Two-electron density-matrix bounds for trans-1,2-diaminoethylene (H₂NCHCHNH₂), (8e, 8o)

The model geometry is Ci, with these bond lengths in Å: C1–N1, C2–N2 1.40; C1–C2 1.33; C1–H1, C2–H4 1.08; N1–H2, N2–H5 1.01; N1–H3, N2–H6 1.01. Angles: C2–C1–N1 125°, H1–C1–N1 114°, H2–N1–C1 112°, H3–N1–C1 113°. Dihedrals: C2–C1–N1–H2 −15°, H3–N1–C1–C2 −141°, H4–C2–C1–N1 4°, N2–C2–C1–N1 180°, H1–C1–N1–H2 about 169°. H is the Coulomb Hamiltonian of 8 electrons in the 8 natural orbitals of a ¹Ag CASSCF/cc-pVDZ solution, with 12 inner orbitals (6 ag, 6 au) kept full. This finite model is defined by its integrals in double precision, and its lower bounds say nothing about the continuum.

Orbitals (Ci labels; main atomic weights):
1 (ag): σ(C–N, C–C); C 2s 36%, N 2p 31%, C 2p 26%
2 (au): σ(C–N); N 2p 47%, C 2p 34%
3 (ag): σ(C–N, C–C); C 2p 68%, N 2p 22%
4 (au): π(C1–C2); C 2p 96%
5 (ag): π*(C1–C2); C 2p 91%
6 (au): σ*(C–N, C–C); C 2s 57%, C 2p 19%
7 (ag): σ*(C–N); C 2p 39%, N 2p 26%, C 2s 19%
8 (au): σ*(C–N, C–C); C 2p 67%, N 2p 17%

The determinant Φ with occupations |22220000⟩ lies at −188.1040 hartree. E is H's lowest singlet eigenvalue, in millihartree (mEh) from there, and −E will be called the correlation energy. How closely does each positivity condition bound E, and what does it forbid?

Energy bounds are rounded outwards (lower ones down, upper ones up). The gaps and percentages that follow come from the printed numbers, and are rounded down where marked ≥.

⟨H⟩ is linear in the one- and two-electron density matrices (the moments), so its minimum under conditions that every state obeys is a lower bound, here certified in interval arithmetic. The minimizing moments are called the optimum. With annihilators a, occupations n = a†a and their total N, ⟨B†B⟩ ≥ 0 for any linear combination B of monomials aa (D), a†a† (Q) or a†a (G). For aaa (T1) or a†aa (T2), the three-electron terms cancel in ⟨B†B + BB†⟩ ≥ 0. The moments are spin-invariant, and obey the sum rules ⟨X(N − 8)⟩ = ⟨XS_z⟩ = 0 for X = 1 or a†a. So the 8 electrons form 10 singlet and 18 triplet pairs, as do the 8 holes. The 580 distinct moments fill blocks of these sizes.
operators | Ag | Au
D, Q, spin 0 | 20 | 16
D, Q, spin 1 | 12 | 16
G, spin 0 | 32 | 32
G, spin 1 | 32 | 32
T1, spin 1/2 | 84 | 84
T1, spin 3/2 | 28 | 28
T2, spin 1/2 | 256 | 256
T2, spin 3/2 | 112 | 112

H couples Φ by V = 141 mEh to a function with occupations |22202000⟩ that lies Δ = 739 above it, so those two alone reach about Δ/2 − √(V² + Δ²/4) = −26. Full CI (900 ¹Ag functions) gives a state Ψ with the leading weights |22220000⟩ 0.945, |22202000⟩ 0.025, |12211100⟩ 0.0035, |22111001⟩ 0.0033, |22111100⟩ 0.0030, |11220110⟩ 0.0027 and occupations 1.985, 1.984, 1.981, 1.937, 0.063, 0.021, 0.015, 0.014. Ψ proves E ≤ −91.9279 and is numerically exact, so a lower bound's gap to that is its own slack. Among cheaper upper bounds, CISD (81 functions) gives −88.3, CISDT (289 functions) gives −88.4 and CISDTQ (611 functions) gives −91.880.

In the ladder, Pauli caps each spin orbital at one electron. An eigenvalue is the least value of a condition's mean square over B with coefficients of norm 1, and the last column has those below −10⁻⁵ of the next two conditions, at each optimum.
conditions | E ≥ | gap | gap over −E | seconds | eigenvalues
D | −5099 | 5007.0721 | 5447% | 0.2 | Q −3.0, G −12
D+Pauli | −2975 | 2883.0721 | 3136% | 0.2 | Q −1.0, G −4.0
DQ | −448 | 356.0721 | 387% | 0.2 | G −1.6, T1 −0.33
DG | −102.71 | 10.7821 | 12% | 0.3 | Q −0.028, T1 −0.025
DQG | −99.87 | 7.9421 | 8.6% | 0.3 | T1 −0.0041, T2 −0.0068
DQG+T1 | −93.752 | 1.8241 | 2.0% | 0.8 | T2 −0.0013
DQG+T2 | −92.1077 | 0.1798 | 0.20% | 5.1 | –
DQG+T1+T2 | −92.1077 | 0.1798 | 0.20% | 6.1 | –

D alone lets orbital 2 [σ(C–N)] hold 3.90 electrons, and Pauli closes 42% of the D gap.

The D+Pauli optimum violates Q, for example on orbitals 1 [σ(C–N, C–C)] and 2 [σ(C–N)]. Take B₁ = a†₁↑a†₁↓ and B₂ = a†₂↑a†₂↓.
rounded mean of | Ψ | D+Pauli
B₁†B₁ = (1−n₁↑)(1−n₁↓) = 1 − n₁↑ − n₁↓ + n₁↑n₁↓ | 0.002 | 0.703
B₂†B₂ = (1−n₂↑)(1−n₂↓) = 1 − n₂↑ − n₂↓ + n₂↑n₂↓ | 0.003 | −0.060
B₁†B₂ = a₁↓a₁↑a†₂↑a†₂↓ = a†₂↑a†₂↓a₁↓a₁↑ | 0.002 | −0.935
The last column's −0.060 for B₂ is already impossible, and the cross term makes it worse. For B = B₁ + B₂, ⟨B†B⟩ = 0.703 − 0.060 − 2×0.935 = −1.227, against 0.009 in Ψ. In all, Q closes 88% of the D+Pauli gap. Imposing this 2×2 block alone gives E ≥ −2948, or 1.1% of the gain from Q. All of Q on these 2 orbitals gives E ≥ −2902, or 2.9% of that gain.

The DQ optimum violates G, for example on orbital 5 [π*(C1–C2)]. For B = a†₅↑a₅↓, B†B = (1−n₅↑)n₅↓ = n₅↓ − n₅↑n₅↓ has the mean 0.006 in Ψ, but −0.050 in that optimum. In all, G closes 98% of the DQ gap. Imposing this inequality alone gives E ≥ −446, or 0.6% of the gain from G.

The DG optimum violates Q, for example on orbitals 2 [σ(C–N)], 4 [π(C1–C2)] and 5 [π*(C1–C2)]. Take B₁ = a†₅↑a†₅↓, B₂ = a†₄↑a†₄↓ and B₃ = a†₂↑a†₂↓.
rounded mean of | Ψ | DG
B₁†B₁ = (1−n₅↑)(1−n₅↓) = 1 − n₅↑ − n₅↓ + n₅↑n₅↓ | 0.963 | 0.961
B₂†B₂ = (1−n₄↑)(1−n₄↓) = 1 − n₄↑ − n₄↓ + n₄↑n₄↓ | 0.026 | 0.029
B₃†B₃ = (1−n₂↑)(1−n₂↓) = 1 − n₂↑ − n₂↓ + n₂↑n₂↓ | 0.003 | 0.005
B₁†B₂ = a₅↓a₅↑a†₄↑a†₄↓ = a†₄↑a†₄↓a₅↓a₅↑ | −0.156 | −0.163
B₁†B₃ = a₅↓a₅↑a†₂↑a†₂↓ = a†₂↑a†₂↓a₅↓a₅↑ | −0.007 | −0.043
B₂†B₃ = a₄↓a₄↑a†₂↑a†₂↓ = a†₂↑a†₂↓a₄↓a₄↑ | 0.002 | −0.006
For B = B₁ + 4B₂ + 4B₃, the last column gives ⟨B†B⟩ = 0.961 + 16×0.029 + 16×0.005 − 8×0.163 − 8×0.043 − 32×0.006 = −0.335, against 0.187 in Ψ. In all, Q closes 26% of the DG gap. Imposing this 3×3 block alone gives E ≥ −102.49, or 7.7% of the gain from Q. All of Q on these 3 orbitals gives E ≥ −102.49, or 7.7% of that gain.

The DQG optimum violates T1, for example on orbitals 1 [σ(C–N, C–C)], 4 [π(C1–C2)] and 5 [π*(C1–C2)]. For B = a₅↑a₄↑a₁↑ (braces are anticommutators), {B†, B} = n₁↑n₄↑n₅↑ + (1−n₁↑)(1−n₄↑)(1−n₅↑) = 1 − n₁↑ − n₄↑ − n₅↑ + n₁↑n₄↑ + n₁↑n₅↑ + n₄↑n₅↑ has the mean 0.0006 in Ψ, but −0.0010 in that optimum. In all, T1 closes 77% of the DQG gap. Imposing this inequality alone gives E ≥ −99.83, or 0.7% of the gain from T1. All of T1 on these 3 orbitals gives E ≥ −99.82, or 0.8% of that gain.

The DQG optimum violates T2, for example on orbitals 1, 3 [σ(C–N, C–C)], 4 [π(C1–C2)], 5 [π*(C1–C2)] and 6, 8 [σ*(C–N, C–C)]. Take B₁ = a†₅↓a₈↑a₆↑, B₂ = a†₄↓a₈↑a₁↑ and B₃ = a†₄↓a₈↑a₃↑.
rounded mean of | Ψ | DQG
{B₁†, B₁} = (1−n₅↓)n₆↑n₈↑ + n₅↓(1−n₆↑)(1−n₈↑) = n₅↓ − n₅↓n₆↑ − n₅↓n₈↑ + n₆↑n₈↑ | 0.0268 | 0.0293
{B₂†, B₂} = n₁↑(1−n₄↓)n₈↑ + (1−n₁↑)n₄↓(1−n₈↑) | 0.0058 | 0.0040
{B₃†, B₃} = n₃↑(1−n₄↓)n₈↑ + (1−n₃↑)n₄↓(1−n₈↑) | 0.0041 | 0.0012
{B₁†, B₂} = [n₈↑ + (1−n₈↑)]a†₄↓a†₆↑a₅↓a₁↑ = a†₄↓a†₆↑a₅↓a₁↑ | 0.0026 | 0.0002
{B₁†, B₃} = [n₈↑ + (1−n₈↑)]a†₄↓a†₆↑a₅↓a₃↑ = a†₄↓a†₆↑a₅↓a₃↑ | 0.0043 | 0.0065
{B₂†, B₃} = [(1−n₄↓)n₈↑ − n₄↓(1−n₈↑)]a†₁↑a₃↑ = −(n₄↓ − n₈↑)a†₁↑a₃↑ | −0.0017 | −0.0022
For B = B₁ − B₂ − 3B₃, the last column gives ⟨B†B + BB†⟩ = 0.0293 + 0.0040 + 9×0.0012 − 2×0.0002 − 6×0.0065 − 6×0.0022 = −0.0085, against 0.0283 in Ψ. In all, T2 closes 98% of the DQG gap. Imposing this 3×3 block alone gives E ≥ −99.84, or 0.4% of the gain from T2. All of T2 on these 6 orbitals gives E ≥ −97.06, or 36% of that gain.

T2 closes 90% of the DQG+T1 gap. Its eigenvalue −0.0013 at that optimum belongs to B = 0.23 a†₈↑a₇↑a₃↑ − 0.22 a†₆↑a₇↑a₁↑ − 0.20 a†₂↓a₃↓a₃↑ − 0.20 a†₆↓a₇↓a₁↑ + 0.20 n₇↑a₂↑ + …

The optima's moments, here and above, are uncertified. In this selection, n with no arrow counts both spins, and S is an orbital's spin.
rounded mean of | Ψ | DQG+T1+T2 | DQG+T1 | DQG | DQ
n₁ | 1.985 | 1.985 | 1.985 | 1.982 | 1.560
n₂ | 1.984 | 1.984 | 1.984 | 1.982 | 1.495
n₃ | 1.981 | 1.981 | 1.979 | 1.981 | 1.582
n₄ | 1.937 | 1.937 | 1.935 | 1.930 | 1.705
n₅ | 0.063 | 0.063 | 0.065 | 0.070 | 0.295
n₆ | 0.021 | 0.021 | 0.022 | 0.022 | 0.423
n₇ | 0.015 | 0.015 | 0.015 | 0.017 | 0.500
n₈ | 0.014 | 0.014 | 0.015 | 0.017 | 0.439
a†₅↑a†₅↓a₄↓a₄↑ | −0.156 | −0.156 | −0.158 | −0.159 | −0.420
a†₈↑a†₈↓a₃↓a₃↑ | −0.037 | −0.037 | −0.043 | −0.057 | −0.036
a†₆↑a†₆↓a₁↓a₁↑ | −0.035 | −0.036 | −0.037 | −0.041 | 0.020
S₄·S₅ | −0.005 | −0.005 | −0.005 | −0.004 | 0.007

So −92.1077 ≤ E ≤ −91.9279. CISD provably holds at least 88.3/99.87 ≥ 88.4% of the correlation energy by DQG, and 88.3/92.1077 ≥ 95.8% by DQG+T1+T2.